Temple and Schur bounds for V₄ as a butterfly

Sites 1, 2 are V⁴⁺ (s = 1/2); sites 3, 4 are V³⁺ (s = 1). H = Σ J Sᵢ·Sⱼ over 5 bonds (model values, cm⁻¹):
J = 80 on 1–2, 2–3
J = 60 on 1–3, 2–4
J = 50 on 1–4
Bound E(S), the lowest energy of total spin S, and find the ground state's spin.

Bounds are rounded outwards (lower ones down, upper ones up), and the squared elements w and the terms of Schur's sum are rounded up. Errors and differences come from the printed numbers.

With S(…) summing spins, H is H₀ = 50 S₁·S(3,4) + 80 S(1,3,4)·S₂ plus V = 10 S₁·S₃ − 20 S₂·S₄. If S(3,4) and S(1,3,4) have spins a and b, H₀ has Kambe's levels ε = −25 a(a+1) − 15 b(b+1) + 40 S(S+1) − 48.75. Piece by piece,
  10 S₁·S₃ ≥ −10×(1/2)×(1 + 1) = −10
  −20 S₂·S₄ ≥ −20×(1/2)×1 = −10
So V ≥ −10 − 10 = −20.

By Weyl, a sector's nth level is at least its nth ε − 20; ρ is this bound for n = 2. Its first Kambe state has ⟨H⟩ = η ≥ E, where each bond of V adds J × projection factors × the dot product of the groups it joins. V's squared elements w to other states follow from 6j symbols, and only nonzero ones are listed. Temple gives E ≥ η − Σw/(ρ − η) if η < ρ. The Schur complement gives E ≥ L if L < ρ and Σ w/(ε − 20 − L) ≤ η − L.

S = 1, 4 multiplets: (a, b) = (2, 3/2) at ε = −175, (1, 3/2) at −75, (1, 1/2) at −30, (0, 1/2) at 20.
  η = −175 + 10×(1/2)×(−3/2) − 20×(3/5)×(−5/4) = −167.5, and ρ = −95.
  To (1, 3/2) at −75: w = (3×10 − 20)²×5/144 < 3.473
  To (1, 1/2) at −30: w = 20²×5/18 < 111.2
  Temple: E ≥ −167.5 − 114.673/72.5 ≥ −169.082.
  Schur: L = −168.486 works, as 3.473/73.486 + 111.2/118.486 ≤ 0.0473 + 0.9386 = 0.9859 ≤ 0.986.

S = 0, 2 multiplets: (a, b) = (1, 1/2) at ε = −110, (0, 1/2) at −60.
  η = −110 + 10×(1/2)×(−1) − 20×(2/3)×(−3/4) = −105, and ρ = −80.
  To (0, 1/2) at −60: w = (10 − 20)²×1/2 = 50
  Temple: E ≥ −105 − 50/25 ≥ −107.000.
  Schur: L = −106.862 works, as 50/26.862 ≤ 1.8614 ≤ 1.862.

S = 2, 3 multiplets: (a, b) = (2, 5/2) at ε = −90, (2, 3/2) at −15, (1, 3/2) at 85.
  η = −90 + 10×(1/2) − 20×(2/5)×(−7/4) = −71, and ρ = −35.
  To (2, 3/2) at −15: w = 20²×3/50 = 24
  To (1, 3/2) at 85: w = 20²×3/10 = 120
  Temple: E ≥ −71 − 144/36 ≥ −75.000.
  Schur: L = −72.513 works, as 24/37.513 + 120/137.513 ≤ 0.6398 + 0.8727 = 1.5125 ≤ 1.513.

Diagonalization certifies −168.38246 ≤ E(1) ≤ −168.38245. Errors from that upper end, relative to η − E ≈ −167.5 + 168.38245 = 0.88245, with Schur and Ritz keeping the lowest Kambe states exactly:
  Weyl: ≥ −195 (3016%)
  Temple: ≥ −169.082 (79%)
  1 state: ≥ −168.486 (12%), ≤ −167.5 (100%)
  2 states: ≥ −168.459 (8.7%), ≤ −167.533 (96.3%)
  3 states: ≥ −168.38330 (0.096%), ≤ −168.3755 (0.79%)
With the true second level, about −66.5, in place of ρ, Temple's formula would give −167.5 − 114.673/101 ≈ −168.635, an error of 29%.

For other spins Weyl gives E(3) ≥ 130 from (2, 5/2). So S = 1 is lowest, by between −106.862 + 168.38245 = 61.52045 and −105 + 168.38246 = 63.38246 cm⁻¹.